Four electrons on a ring with a barrier

Four electrons (ħ = m = 1) move in the continuum on a ring of circumference 16, with −8 ≤ x ≤ 8, in the potential v(x) = χ[−0.25, 0.25], where χ is 1 on its interval and 0 elsewhere. They have the softened Coulomb repulsion w(r) = 1/√(r² + 1) along the chord r = (16/π)|sin(πΔx/16)|. E is the lowest singlet without flux. What does a flux Φ of half a quantum do?

Bounds, including those on w and one-electron levels, are rounded outwards (lower ones down, upper ones up). Gaps come from the printed numbers.

The lowest one-electron levels are:
Φ | orbital | free wavenumber | energy to first order in v | certified at least
0 | 1 | 0 | 0 + 0.031 | 0.012
0 | 2, 3 | ±(1/8)π | 0.077 + 0.031 ± 0.031 | 0.077, 0.123
0 | 4, 5 | ±(1/4)π | 0.308 + 0.031 ± 0.030 | 0.309, 0.365
0 | 6, 7 | ±(3/8)π | 0.694 + 0.031 ± 0.029 | 0.695, 0.754
½ | 1, 2 | ±(1/16)π | 0.019 + 0.031 ± 0.031 | 0.019, 0.052
½ | 3, 4 | ±(3/16)π | 0.173 + 0.031 ± 0.031 | 0.173, 0.226
Dropping w gives E ≥ 2 × 0.012 + 2 × 0.077 = 0.178, and w ≥ w(16/π) ≥ 0.192 for each of six pairs raises that to 1.330.

A preliminary trial state gives E ≤ 2.04. Bazley's inequality w ≥ P[P(w + c)⁻¹P]⁻¹P − c holds for any projection P and shift c > 0. If P keeps the orbital products with energy under the cutoff 2.04 + 6c, all others stay at or above 2.04, and a finite matrix gives the bound. Projected singly, the pairs in the orbitals (1,1,2,2), even or odd under exchange, would trade means for harmonic means:
pair | number | ⟨w⟩ | 1/⟨1/(w + 0.05)⟩ − 0.05
(1,1) even | 1 | 0.408 | 0.319
(1,2) odd | 3 | 0.377 − 0.139 ≈ 0.238 | 0.226
(1,2) even | 1 | 0.377 + 0.139 ≈ 0.516 | 0.416
(2,2) even | 1 | 0.410 | 0.305
First order is about 0.178 + 0.408 + 3 × 0.238 + 0.516 + 0.410 ≈ 2.226. The cutoff 2.34 keeps 338 singlets and gives 2.023. The best trial state's main configurations in the first eight orbitals have these uncertified weights.
orbitals | energy | in that matrix's lowest state | in the best trial state
(1,1,2,2) | 2 × 0.012 + 2 × 0.077 = 0.178 | 0.6281 | 0.6234
(1,2,3,4) | 0.012 + 0.077 + 0.123 + 0.309 = 0.521 | 0.0855 | 0.0863
(1,2,2,3) | 0.012 + 2 × 0.077 + 0.123 = 0.289 | 0.0629 | 0.0615
(2,2,3,3) | 2 × 0.077 + 2 × 0.123 = 0.400 | 0.0531 | 0.0508
(1,1,3,3) | 2 × 0.012 + 2 × 0.123 = 0.270 | 0.0463 | 0.0497
(1,2,2,5) | 0.012 + 2 × 0.077 + 0.365 = 0.531 | 0.0170 | 0.0168
(1,1,2,6) | 2 × 0.012 + 0.077 + 0.695 = 0.796 | 0.0136 | 0.0142
all others | – | 0.0935 | 0.0973

Rayleigh–Ritz gives upper bounds, and gaps are relative to w's effect, 1.85.
c | cutoff | states | lower | upper | gap | time
0.05 | 2.34 | 338 | 2.0236 | 2.0260 | 0.13% | 0.14 s
0.3 | 3.84 | 937 | 2.02504 | 2.02557 | 0.029% | 0.63 s
At the fixed cutoff 2.34, c = 0.0025 gives 2.0234, c = 0.025 gives 2.0235, c = 0.05 gives 2.0236 and c = 0.055 gives only the omitted states' 2.34 − 6 × 0.055 = 2.01. Altogether 2.02504 ≤ E ≤ 2.02557.

The same method encloses the other states.
state | bound without w | main orbitals and weight | lower | upper | minus E
lowest triplet at Φ = 0 | 0.224 | (1,1,2,3), 76% | 2.01586 | 2.01644 | [−0.00971, −0.00860]
lowest quintet at Φ = 0 | 0.521 | (1,2,3,4), 97% | 2.149917 | 2.149964 | [0.124347, 0.124924]
lowest singlet at Φ = ½ | 0.142 | (1,1,2,2), 73% | 1.98112 | 1.98163 | [−0.04445, −0.04341]
lowest triplet at Φ = ½ | 0.263 | (1,1,2,3), 71% | 2.05551 | 2.05609 | [0.02994, 0.03105]
lowest quintet at Φ = ½ | 0.470 | (1,2,3,4), 97% | 2.104875 | 2.104932 | [0.079305, 0.079892]
The flux lowers the ground state by between 0.03423 and 0.03532. The ground state is a triplet at Φ = 0 and a singlet at Φ = ½.

Other repulsions give:
w | ground state at Φ = 0 | at Φ = ½ | shift
0.1/√(r² + 1) | singlet [0.38183, 0.38204] | singlet [0.34279, 0.34299] | [−0.03925, −0.03884]
0.25/√(r² + 1) | singlet [0.67385, 0.67460] | singlet [0.63162, 0.63229] | [−0.04298, −0.04156]
0.5/√(r² + 1) | singlet [1.14105, 1.14190] | singlet [1.09630, 1.09711] | [−0.04560, −0.04394]
1.5/√(r² + 1) | triplet [2.8503, 2.8516] | singlet [2.82700, 2.82769] | [−0.02460, −0.02261]